Vibrational levels v = 0 to 5 of ³¹P²H

The ³Σ⁻ state of ³¹P²H, not rotating and with electron spin ignored, is modelled in cm⁻¹ on the whole line by

H = −22.82 d²/dx² + V, V = 31640y² − 900y³ + 1300y⁴ − 600y⁵, y = 1 − e⁻ˣ < 1.

Here x = 1.6(r − 1.425) for a bond length r in Å, and the reduced mass 1.8911 u gives the kinetic coefficient K = 22.82. V was fitted to CCSD(T)/def2-TZVPP energies from 1.13 to 2.04 Å (rms error 6 cm⁻¹ about its unrounded minimum) and made to keep a single well outside that range; the rounded numbers define H.

Enclose the eigenvalues E₀ < … < E₅. Could a single Morse curve have these 6 levels? All claims are about this model, not about experiment.

Bounds, including derived ones and any figure marked "at least", are rounded outwards (lower ones down, upper ones up). Unless stated otherwise, widths and differences come from the printed numbers.

A lower bound on E₅ from a trial function needs one on E₆ first. The Morse curve M = 31400y² lies under V, since V − M ≈ 240y² − 900y³ + 1300y⁴ − 600y⁵ is never negative for y ≤ 1 (Sturm's theorem). Its levels, 1692.983(v + ½) − 22.82(v + ½)², are lower bounds by the min–max principle: E₀ ≥ 840.7, E₁ ≥ 2488.1, E₂ ≥ 4089.8, E₃ ≥ 5645.8, E₄ ≥ 7156.3, E₅ ≥ 8621.1 and E₆ ≥ 10040.2.

As trial functions take φ_v = exp(−(36.8 − v)x − 37.4e⁻ˣ) L_v^(73.6 − 2v)(74.8e⁻ˣ), with L a Laguerre polynomial. They are the eigenfunctions of a Morse curve close to 31920(y − 0.00267)², and their mean energies ε and variances σ² are rational. Kato's inequalities, ε − σ²/(β − ε) ≤ E_v ≤ ε + σ²/(ε − α) for E_(v−1) ≤ α < ε < β ≤ E_(v+1), pass each level's best bound so far to its neighbour. Going down, the first step is 8664.370 − 1490/(10040.2 − 8664.370) for E₅. Going up from E₀ ≤ 844.68, the first step is 2499.048 + 493.0/1654.368 for E₁.

v | ε | σ² | lower | upper
0 | 844.676 | 249.1 | 844.52 | 844.68
1 | 2499.048 | 493.0 | 2498.74 | 2499.35
2 | 4108.365 | 500.5 | 4108.04 | 4108.68
3 | 5672.458 | 521.3 | 5672.11 | 5672.80
4 | 7191.174 | 784.4 | 7190.64 | 7191.70
5 | 8664.370 | 1490 | 8663.28 | 8665.39

Lehmann's method uses all functions at once: if (H − λ)(H − 10040.2) is negative on a j-dimensional space, at least j levels lie between λ and 10040.2, and as at most 6 lie below that, E_(6−j) > λ. Take exp(−(31.8 + k)x − 37.4e⁻ˣ) for k = 0, …, N − 1, which span φ₀ to φ₅ at N = 6. With Ritz values from above, the widths, in parts per million of the fundamental (1654 cm⁻¹), are as follows. The first row is the table above, and the others are taken before rounding. Only the first row's time includes optimizing the exponents.

functions | E₀ | E₁ | E₂ | E₃ | E₄ | E₅ | time
one each | 97 | 370 | 390 | 420 | 640 | 1300 | 500 ms
N = 6 | 0.13 | 2.1 | 14 | 45 | 140 | 600 | 8 ms
N = 10 | <0.001 | <0.001 | <0.001 | 0.0039 | 0.024 | 0.43 | 9 ms
N = 14 | <0.001 | <0.001 | <0.001 | <0.001 | <0.001 | <0.001 | 10 ms

Combining the same 6 functions divides the width by 750 for E₀, and by 2.2 for E₅. For v = 2 and 3, ε is provably below E_v (by up to 0.031), so the mean alone would have been a false upper bound. The best of these enclosures for ³¹P²H, rounded outwards, are:

v | E_v | E_v − 2E_(v−1) + E_(v−2)
0 | [844.5408, 844.5409] | –
1 | [2499.0331, 2499.0332] | –
2 | [4108.3958, 4108.3959] | [−45.1298, −45.1294]
3 | [5672.4593, 5672.4594] | [−45.2994, −45.2990]
4 | [7191.0693, 7191.0694] | [−45.4537, −45.4533]
5 | [8664.0868, 8664.0869] | [−45.5927, −45.5923]

A Morse spectrum has equal second differences, so these levels are not one. Extrapolating it from the lowest three gives 10E₂ − 15E₁ + 6E₀ for v = 5. That lies in [8665.7048, 8665.7079], and is too high by at least 1.6 cm⁻¹.

Gaps and ratios use the printed bounds unless stated. Intermediate decimals and uncertified values are each rounded from full precision.